Li₃Be¹²⁺ as an irregular planar cluster: a lower bound from the local energy of a combination of Slater functions

An electron moves around these fixed nuclei, with positions (x, y, z) in bohr:
  1: charge 4 at (0.1, 0.4, 0)
  2: charge 3 at (−0.1, −0.8, 0)
  3: charge 3 at (−1, 0, 0)
  4: charge 3 at (1, 0, 0)
E is the ground-state energy. In atomic units, without the constant repulsion between the nuclei, H = −∇²/2 + V, where V is the sum over the nuclei of −(charge)/(distance from the nucleus). Write Δ for ∇².
A variational calculation with many Gaussians gives E ≈ −16.28 (computed). The task is to prove a lower bound without a basis set.

Terms that are alike share a coefficient, and are written as sums:
  Σ is over all the nuclei
  Σ_A is over nucleus 1
  Σ_K is over the pair (1, 4), 0.98 apart
  Σ_L is over the pair (1, 3), 1.2 apart
  Σ_M is over the pair (1, 2), 1.2 apart
  Σ_N is over the pair (2, 3), 1.2 apart
  Σ_O is over the pair (2, 4), 1.4 apart
Inside a sum, a is the electron's distance from the first nucleus and b from the second. So |∇a| = 1 and Δa = 2/a, and c = ∇a·∇b is the cosine of the angle between the directions to the two nuclei. Also r² = x² + y² + z².

For a positive function P, which may have cusps but no kink across a surface, the local energy of φ = P is
  W = Hφ/φ = V − ΔP/(2P).
For any state ψ, integration by parts gives ⟨ψ|H − W|ψ⟩ = ∫|∇ψ − ψ∇φ/φ|²/2 ≥ 0, so E ≥ inf W (Barta's inequality). If P is a linear combination of fixed functions, W ≥ a given bound is one linear constraint on the coefficients for each point, so the best bound comes from linear programs, and needs no integrals. Only a few constraints are active. Adding a multiple of f to P changes W at the rate ((V − W)f − Δf/2)/P. The sum of these rates, weighted by the active constraints' Lagrange multipliers, is the rate at which the best bound starts to change, so it gives the coefficient's sign. The exception is an f that outgrows P far away, as a negative coefficient would then make P negative. Limits are for ε → 0⁺. Where W diverges, the constraint is that its leading coefficient is not negative, and the rates are those of that coefficient. The rates use the printed coefficients. Multipliers and optimized values are only computed. The multipliers add up to 1, apart from those where W diverges, and negligible ones are left out. “Proved” means that P > 0 and W ≥ the bound were verified for all configurations by interval arithmetic on boxes, with 1/r as a coordinate far away, and with each pole bounded through its coefficient. Proved bounds are rounded down, and the gaps and their percentages come from the bounds and E as printed.

Far away, W tends to −k²/2 if P falls off as exp(−kr), so the bound can only approach E if k ≤ √(−2E) ≈ 5.71. Start with equal orbitals on all the nuclei, P = Σ(exp(−5.1a)). At a nucleus, W has a pole with coefficient 5.1/P minus the charge. For one nucleus of each kind:
  nucleus 1: P ≈ 1.011, coefficient 1.045
  nucleus 2: P ≈ 1.005, coefficient 2.075
  nucleus 3: P ≈ 1.005, coefficient 2.075
  nucleus 4: P ≈ 1.008, coefficient 2.060
No pole is negative, and E ≥ −22.6 is proved, which leaves a gap of 6.3 to the computed E. W is lowest at (−0.23, −0.12, 0), 0.62 from nucleus 1, which is constraint (1).

Each new term comes from a scan of simple ones, with exponents and constants sized from the variational calculation. Every candidate in turn is added, with all the coefficients roughly optimized, and is set aside if that fails or makes them very large. One of the rest is picked by how close its bound comes to the computed E, with a penalty for a long formula. The other candidates shown are sampled afterwards, favouring those that gain, but leaving out any that beat it or nearly tie. Pairs of the candidates shown are tried too, though some may be skipped. A pair is kept only if it looks clearly better than those tried that include the term picked and have no tiny coefficient. The search also tries dropping a term that it added earlier. These tries are reported only when they are adopted.

Round 1. About 180 candidates are tried for a term βf, including these:
  f = Σ_K(ab exp(−2.55a − 2.55b)), Δf = Σ_K((2a/b + 2b/a − 5.1a(2 + c) − 5.1b(2 + c) + 2c + 13.005ab(1 + c)) exp(−2.55a − 2.55b)). It outgrows P far away, so β ≥ 0.
  f = Σ_M((a + b) exp(−2.55a − 2.55b)), Δf = Σ_M((2/a − 5.1(a + b)/a + 2/b − 5.1(a + b)/b − 10.2(1 + c) + 13.005(1 + c)(a + b)) exp(−2.55a − 2.55b)). It outgrows P far away, so β ≥ 0.
  f = Σ_A(exp(−5.1a)), Δf = Σ_A((26.01 − 10.2/a) exp(−5.1a)).
  f = Σ_L(a² exp(−5.1b)), Δf = Σ_L((6 − 10.2a²/b + 26.01a² − 20.4ac) exp(−5.1b)). It outgrows P far away, so β ≥ 0.
  f = Σ_K((a + b) exp(−2.55a − 2.55b)), Δf = Σ_K((2/a − 5.1(a + b)/a + 2/b − 5.1(a + b)/b − 10.2(1 + c) + 13.005(1 + c)(a + b)) exp(−2.55a − 2.55b)). It outgrows P far away, so β ≥ 0.
  f = Σ_N(exp(−5.1b)/(0.3 + a)), Δf = Σ_N((−10.2/(b(0.3 + a)) + 26.01/(0.3 + a) − 2/(a(0.3 + a)²) + 10.2c/(0.3 + a)² + 2/(0.3 + a)³) exp(−5.1b)).
  f = Σ_K(exp(−5.1b)/(1 + a)), Δf = Σ_K((−10.2/(b(1 + a)) + 26.01/(1 + a) − 2/(a(1 + a)²) + 10.2c/(1 + a)² + 2/(1 + a)³) exp(−5.1b)).
With all the coefficients optimized again:
  f | rate at (1) | best β | bound
  Σ_K(ab exp(−2.55a − 2.55b)) | 0.51 | 7.7 | −20.6
  Σ_M((a + b) exp(−2.55a − 2.55b)) | 5.1 | 8.1 | −19.3
  Σ_A(exp(−5.1a)) | 0.33 | 1.6 | −22.4
  Σ_L(a² exp(−5.1b)) | −1.2 | no gain (meaning under about 1% of what is left to gain)
  Σ_K((a + b) exp(−2.55a − 2.55b)) | 0.76 | 5.4 | −21.2
  Σ_N(exp(−5.1b)/(0.3 + a)) | 0.23 | no gain
  Σ_K(exp(−5.1b)/(1 + a)) | −0.058 | no gain
Keep Σ_M((a + b) exp(−2.55a − 2.55b)), so that P = Σ(exp(−5.1a)) + β Σ_M((a + b) exp(−2.55a − 2.55b)).
With β = 8, E ≥ −19.4 is proved, which leaves a gap of 3.1.
At the optimum, the active constraints are:
  (1) (0.63, 0.27, 0), 0.46 from nucleus 4: multiplier 0.93
  (2) (0.1, 0.34, 0), 0.060 from nucleus 1: multiplier 0.07

Round 2. About 180 candidates are tried for a term γf, including these:
  f = Σ_N(exp(−2.55a − 5.1b)), Δf = Σ_N((−5.1/a − 10.2/b + 6.5025(5 + 4c)) exp(−2.55a − 5.1b)).
  f = Σ_N(b exp(−5.1a)), Δf = Σ_N((2/b − 10.2b/a + 26.01b − 10.2c) exp(−5.1a)).
  f = Σ_K(exp(−2.55a − 5.1b)), Δf = Σ_K((−5.1/a − 10.2/b + 6.5025(5 + 4c)) exp(−2.55a − 5.1b)).
  f = Σ_O(exp(−2.55a − 2.55b)/(a + b)), Δf = Σ_O((−5.1/(a(a + b)) − 5.1/(b(a + b)) + 13.005(1 + c)/(a + b) − 2/(a(a + b)²) − 2/(b(a + b)²) + 10.2(1 + c)/(a + b)² + 4(1 + c)/(a + b)³) exp(−2.55a − 2.55b)).
  f = Σ_K(exp(−2.55a − 2.55b)/(a + b)), Δf = Σ_K((−5.1/(a(a + b)) − 5.1/(b(a + b)) + 13.005(1 + c)/(a + b) − 2/(a(a + b)²) − 2/(b(a + b)²) + 10.2(1 + c)/(a + b)² + 4(1 + c)/(a + b)³) exp(−2.55a − 2.55b)).
  f = Σ_O(a² exp(−5.1b)), Δf = Σ_O((6 − 10.2a²/b + 26.01a² − 20.4ac) exp(−5.1b)). It outgrows P far away, so γ ≥ 0.
With all the coefficients optimized again:
  f | rates at (1), (2) | weighted sum | best γ | bound
  Σ_N(exp(−2.55a − 5.1b)) | −0.00051, −0.0089 | −0.0011 | no gain
  Σ_N(b exp(−5.1a)) | −0.045, −0.17 | −0.054 | −0.59 | −19.3
  Σ_K(exp(−2.55a − 5.1b)) | 1.1, −0.10 | 1.0 | 3.3 | −18.4
  Σ_O(exp(−2.55a − 2.55b)/(a + b)) | 0.0041, −0.11 | −0.0039 | no gain
  Σ_K(exp(−2.55a − 2.55b)/(a + b)) | 3.8, −0.12 | 3.5 | 0.46 | −18.2
  Σ_O(a² exp(−5.1b)) | −1.1, −0.54 | −1.1 | no gain
Keep Σ_K(exp(−2.55a − 2.55b)/(a + b)), so that P = Σ(exp(−5.1a)) + β Σ_M((a + b) exp(−2.55a − 2.55b)) + γ Σ_K(exp(−2.55a − 2.55b)/(a + b)).
With γ = 0.5 and β = 6, E ≥ −18.23 is proved, which leaves a gap of 2.0.
At the optimum, the active constraints are:
  (1) (−0.59, 0.26, 0), 0.49 from nucleus 3: multiplier 0.63
  (2) (0.03, 0.28, 0), 0.14 from nucleus 1: multiplier 0.28
  (3) (0.63, 0.52, 0), 0.54 from nucleus 1: multiplier 0.09

Round 3. About 180 candidates are tried for a term δf, including these:
  f = Σ_A(a² exp(−15a)), Δf = Σ_A((6 − 90a + 225a²) exp(−15a)).
  f = Σ_L(exp(−5a − 5b)), Δf = Σ_L((−10/a − 10/b + 50 + 50c) exp(−5a − 5b)).
  f = Σ_O(a exp(−5.1b)), Δf = Σ_O((2/a − 10.2a/b + 26.01a − 10.2c) exp(−5.1b)).
  f = Σ_N((b² − a²) exp(−10b)), Δf = Σ_N((20a²/b − 60b − 100a² + 40ac + 100b²) exp(−10b)).
  f = Σ_O((a² − b²) exp(−10a)), Δf = Σ_O((−60a + 20b²/a + 100a² − 100b² + 40bc) exp(−10a)).
With all the coefficients optimized again:
  f | rates at (1), (2), (3) | weighted sum | best δ | bound
  Σ_A(a² exp(−15a)) | −0.0032, 0.10, −0.017 | 0.024 | 1.7 | −18.18
  Σ_L(exp(−5a − 5b)) | 0.22, 0.040, −0.0024 | 0.15 | 4.4 | −17.93
  Σ_O(a exp(−5.1b)) | −0.0093, −0.20, −0.51 | −0.11 | no gain
  Σ_N((b² − a²) exp(−10b)) | 1.4, 0.00043, −0.0000030 | 0.88 | 0.20 | −18.09
  Σ_O((a² − b²) exp(−10a)) | 0.0022, 0.00019, −0.000078 | 0.0014 | no gain
Keep Σ_L(exp(−5a − 5b)), so that P = Σ(exp(−5.1a)) + β Σ_M((a + b) exp(−2.55a − 2.55b)) + γ Σ_K(exp(−2.55a − 2.55b)/(a + b)) + δ Σ_L(exp(−5a − 5b)).
With δ = 5, γ = 1 and β = 5, E ≥ −17.97 is proved, which leaves a gap of 1.7.

So far, P = Σ(exp(−5.1a)) + 5 Σ_M((a + b) exp(−2.55a − 2.55b)) + Σ_K(exp(−2.55a − 2.55b)/(a + b)) + 5 Σ_L(exp(−5a − 5b))
gives E ≥ −17.97. The gap is 10% of the binding energy, −E.

The search went further, and tried other values of k. Those steps are left out, as each gained little or was not proved, but they did lead to a better bound. The best one proved is E ≥ −17.74, which leaves a gap of 1.5, and comes from
  P = Σ(exp(−5.1a)) + 14 Σ_M((a + b) exp(−2.55a − 2.55b)) + 2 Σ_K(exp(−2.55a − 2.55b)/(a + b)) + 8 Σ_L(exp(−5a − 5b)) + 2 Σ_A(exp(−5.1a)).